A donor in a square quantum well in a strong magnetic field

A unit charge sits at the origin, and the electron is kept to −1 < z < 3 by hard walls, with no image forces. In effective atomic units the nonrelativistic electron has H = ½(p + A)² − 25 − 1/r, with A = 25(−y, x, 0), so B = 50, and the lowest Landau level is at 0. In the 3D continuum, enclose E, the lowest level with L_z = −1.

Bounds, including those on constants and percentages, are rounded outwards (lower ones down, upper ones up), as are the least and greatest depths. Gaps and percentages come from the printed numbers.

Binding is measured from the empty well's lowest level, (1/32)π² ≈ 0.30843.

The Landau level n costs 50n. Let Vₙ(z) be the attraction's element between levels 0 and n. A unit charge at the origin has V₀ = 5·[(1 − 2ζ²)g + 2ζ]/2, with ζ = 5·|z| and g = √π exp(ζ²) erfc ζ. That peaks at ½√(25π) ≤ 4.44, where (Vₙ/V₀)² = 1/8, 3/64 and 25/1024 for n = 1, 2, 3, and falls as 1/|z| − 0.04/|z|³. On n ≥ 1, a computed matrix norm gives 1/r ≤ 0.73n√B, so the attraction and E use at most 0.73/√50 + 0.30843/50 ≤ 0.11 of those levels' cost. Completing the square on them puts E between the lowest levels of the 1D wells V₀ and
  W = V₀ + Y/0.89,  Y = Σ Vₙχₙ over all n ≥ 1.
Freezing z gives χₙ = Vₙ/(50n), and Schur's test allows the smoothed χₙ = (50n + ½p_z²)⁻¹Vₙ, taken on the whole line. The table's Y is summed from unrounded Vₙ.
z | axial attraction | V₀ | V₁ | V₂ | frozen Y | smoothed Y
0 | ∞ | 4.43 | 1.57 | 0.96 | 0.066 | 0.048
0.075 | 13.3 | 4.06 | 1.23 | 0.66 | 0.037 | 0.032
0.15 | 6.67 | 3.47 | 0.819 | 0.36 | 0.015 | 0.015
0.3 | 3.33 | 2.51 | 0.351 | 0.10 | 0.0026 | 0.0032
0.6 | 1.67 | 1.52 | 0.0880 | 0.012 | 1.6e-4 | 2.0e-4
1.5 | 0.667 | 0.655 | 0.00776 | 2.3e-4 | 1.2e-6 | 1.3e-6

The nodes of u″ = −q²u, q² = 2(depth + ε), count the levels below ε. Take ε = −2.13 with the frozen W's greatest depth in each step, and ε = −1.61 with V₀'s least. Start from u(−1) = 0, and carry q and u′/u unrounded.
z | greatest | q | final u′/u | least | q | final u′/u
−1 to −0.5 | 1.77 | 0.849i | 2.12 | 0.963 | 1.14i | 2.21
−0.5 to −0.36 | 2.25 | 0.490 | 1.61 | 1.75 | 0.529 | 1.66
−0.36 to −0.25 | 2.8 | 1.16 | 1.24 | 2.23 | 1.11 | 1.29
−0.25 to −0.17 | 3.34 | 1.56 | 0.950 | 2.78 | 1.53 | 0.994
−0.17 to −0.11 | 3.82 | 1.84 | 0.706 | 3.31 | 1.84 | 0.745
−0.11 to −0.04 | 4.36 | 2.11 | 0.373 | 3.78 | 2.08 | 0.417
−0.04 to 0.06 | 4.51 | 2.18 | −0.107 | 4.16 | 2.26 | −0.0978
0.06 to 0.12 | 4.22 | 2.04 | −0.361 | 3.7 | 2.04 | −0.352
0.12 to 0.19 | 3.73 | 1.79 | −0.602 | 3.17 | 1.77 | −0.586
0.19 to 0.26 | 3.19 | 1.46 | −0.784 | 2.72 | 1.49 | −0.774
0.26 to 0.35 | 2.74 | 1.10 | −0.962 | 2.27 | 1.15 | −0.960
0.35 to 0.47 | 2.29 | 0.566 | −1.13 | 1.84 | 0.678 | −1.15
0.47 to 0.6 | 1.85 | 0.748i | −1.24 | 1.51 | 0.447i | −1.32
0.6 to 0.9 | 1.52 | 1.10i | −1.39 | 1.05 | 1.06i | −1.61
0.9 to 3 | 1.07 | 1.46i | 1.22 | 0.331 | 1.60i | 3.64 (after a node)
With 0 and 1 nodes, −2.13 ≤ E ≤ −1.61.

With fine steps, and χ₁ to χ_N smoothed and used in the trial f(z)(|0⟩ + Σχₙ|n⟩):
N | lower | upper | gap/binding | seconds
0 | −1.893 | −1.877 | 0.73% | 0.2
1 | −1.8911 | −1.8865 | 0.21% | 0.2
3 | −1.8908 | −1.8882 | 0.12% | 0.2
10 | −1.8908 | −1.8885 | 0.10% | 0.2
40 | −1.8908 | −1.8886 | 0.10% | 0.2
Relative gaps use the electron's binding energy at the best upper bound, 2.19703. The adiabatic approximation, which keeps V₀ alone, has its level between −1.8773 and −1.8771. So the fine steps account for a gap of at most 0.0092%, and that approximation misses between 0.51% and 0.63% of the binding.

The adiabatic state has ⟨V₀⟩ ≈ 2.70, ⟨z⟩ ≈ 0.15 and √⟨z²⟩ ≈ 0.467 (uncertified), and rms distance from the axis √(4/50) ≈ 0.283.

Varying B:
B | lower | upper
50 | −1.8908 | −1.8886
150 | −2.9277 | −2.9265
350 | −3.96870 | −3.96800
750 | −5.11557 | −5.11496
1500 | −6.35722 | −6.35661